Proving the ground-state spin of a seven-site cluster with 14 bonds as the repulsion varies

The seven sites have one orbital each, and the 14 bonds are 1–2–…–7, 1–3, 1–4, 1–6, 1–7, 2–4, 2–5, 2–6 and 4–6. The Hamiltonian is H = −t Σ hᵢⱼ + U Σ nᵢ↑nᵢ↓, where hᵢⱼ = Σσ (c†ᵢσ cⱼσ + h.c.) hops along a bond. Here t = 1, so energies are in units of t.

E(S) is the finite model's lowest energy with four electrons and total spin S. Which spin is lowest at each point of 0.25 ≤ U ≤ 1.5?

Lower bounds are rounded down, intervals where the spin is proved are rounded inwards, and those that contain a crossing outwards. Percentages come from the printed intervals.

The one-electron levels are −4.286, −0.810, −0.618, 1, 1.246, 1.618 and 1.850, so four free electrons close a shell below a gap of 0.192. Values on a grid prove nothing in between, but each E is a minimum of functions linear in U, and so is concave. It therefore lies above the chord through any two lower bounds, between their points, and below the straight line ⟨H(U)⟩ of any one trial state, whose slope is that state's number of doubly occupied sites. The lower bounds below come from verified Cholesky factorizations (the numbers of multiplets are 196 for S = 0 and 210 for S = 1; 0.1 s in all), and the lines from the lowest state at each point, rounded upwards.

U | E(0) ≥ | line above E(0) | E(1) ≥ | line above E(1) | other spins ≥
0.25 | −10.0258 | −10.1861 + 0.6415U | −9.9060 | −9.998 + 0.3682U | −4.7139
0.74 | −9.7319 | −10.1459 + 0.5597U | −9.7326 | −9.9842 + 0.3402U | −4.7139
0.8 | −9.6986 | −10.1387 + 0.5503U | −9.7122 | −9.9817 + 0.3369U | −4.7139
1.5 | −9.3489 | −10.0276 + 0.4526U | −9.4894 | −9.9399 + 0.3004U | −4.7139

The lines above E(1) from U = 0.8 and 1.5 meet at U ≈ 1.1452, at a height of −9.5959. The nearest rival chord, under E(0), is at −9.5261 there and clears both ends too, so S = 1 on that whole interval. The points were chosen one at a time, each near the middle of a long stretch that was still open. Using every interval's chords and the lines from its two ends, they decide this much:

point added | proved | share of the range left open
0.25 and 1.5 | S = 0 on (0.25, 0.63); S = 1 on (0.92, 1.5) | 23%
0.8 | S = 0 on (0.25, 0.73); S = 1 on (0.75, 1.5) | 1.6%
0.74 | S = 0 on (0.25, 0.7357); S = 1 on (0.7379, 1.5) | 0.18%

The singlet and the triplet cross somewhere in 0.7357 ≤ U ≤ 0.7379. At U = 0.74 their lines' slopes are 0.5597 and 0.3402, so raising U favours the triplet.